A renormalized lower bound for the spin-1 XYZ chain with a field along z

Each site n ∈ ℤ has a spin Sₙ of length 1 (ħ = 1), and

H = Σₙ [−SˣₙSˣₙ₊₁ − 0.25 SʸₙSʸₙ₊₁ − 2 (SᶻₙSᶻₙ₊₁ + Sᶻₙ)].

Bound the ground-state energy per site, e, by consistent marginals that a matrix-product tensor compresses.

Bounds are rounded outwards (lower ones down, upper ones up). Gaps come from the printed numbers.

Take the matrix-product state with A(+) = [[10, 0], [0, 1]], A(0) = [[0, −2], [−2, 0]] and A(−) = [[0, 0], [0, 0]]. On the entries 11, 12, 22 of a symmetric M, its transfer map M → ΣAMAᵀ is [[100, 0, 4], [0, 14, 0], [4, 0, 1]], with leading eigenvalue (101 + √9865)/2 ≈ 100.16. Contracting with the fixed point [[0.961, 0], [0, 0.039]] (shown rounded) on both sides gives ⟨SˣₙSˣₙ₊₁⟩ = 0.04013, ⟨SʸₙSʸₙ₊₁⟩ = −0.03949, ⟨SᶻₙSᶻₙ₊₁⟩ = 0.99516 and ⟨Sᶻₙ⟩ = 0.99678, so e ≤ −4.0141. Bond dimension χ = 8 gives e ≤ −4.014449. The best product state found has −4.000000, which puts the correlation energy at about 0.014449. Gaps to −4.014449, in brackets below, are fractions of that.

Minimizing the energy over density matrices of a window whose left and right marginals agree gives e ≥ −4.037 on 2 sites (156%), −4.0164 on 3 (14%), −4.01468 on 4 (1.6%) and −4.014479 on 5 (0.21%), the last in 2 s.

Beyond four sites, keep only ω = (1⊗W⊗1)ρ(1⊗W⊗1)ᵀ, of side 9χ², where W sends the inner spins to the product of their matrices: ++ → [[100, 0], [0, 1]], +0 → [[0, −20], [−2, 0]], +− → [[0, 0], [0, 0]], 0+ → [[0, −2], [−20, 0]], 00 → [[4, 0], [0, 4]], 0− → [[0, 0], [0, 0]], −+ → [[0, 0], [0, 0]], −0 → [[0, 0], [0, 0]], −− → [[0, 0], [0, 0]], and so on. If R and L multiply in one more spin's matrix on the right and on the left, the next length's ω′ ⪰ 0 has tr_right ω′ = (1⊗R)ω(1⊗R)ᵀ and tr_left ω′ = (L⊗1)ω(L⊗1)ᵀ. The state is also averaged over the rotation by π about z, which the four-site ρ must respect. The true state meets all these conditions whatever the tensor, so each entry below is a lower bound on e. A column ends when it stalls, closes the gap or grows costly.

sites | side of ρ | the tensor above | a χ = 3 tensor with energy −4.014449
6 | 729 | −4.014454 (0.035%), 0.2 s | −4.014454 (0.035%), 2 s
8 | 6561 | −4.014450 (0.0069%), 0.5 s | −4.014450 (0.0069%), 3 s

Compression leaves a gap of 0.000001 at best in this table, 30 times smaller than the 0.000030 of five full sites. Altogether −4.014450 ≤ e ≤ −4.014449. The lower bound comes from the table's entry for 8 sites and χ = 2, and the upper from the state with χ = 8, by separate certificates that are not printed.

uncertified mean | optimum on 8 sites, χ = 2 | a trial state of large χ
SˣₙSˣₙ₊₁ | 0.0392 | 0.0392
SʸₙSʸₙ₊₁ | −0.0379 | −0.0379
SᶻₙSᶻₙ₊₁ | 0.9954 | 0.9954
Sᶻₙ | 0.9970 | 0.9970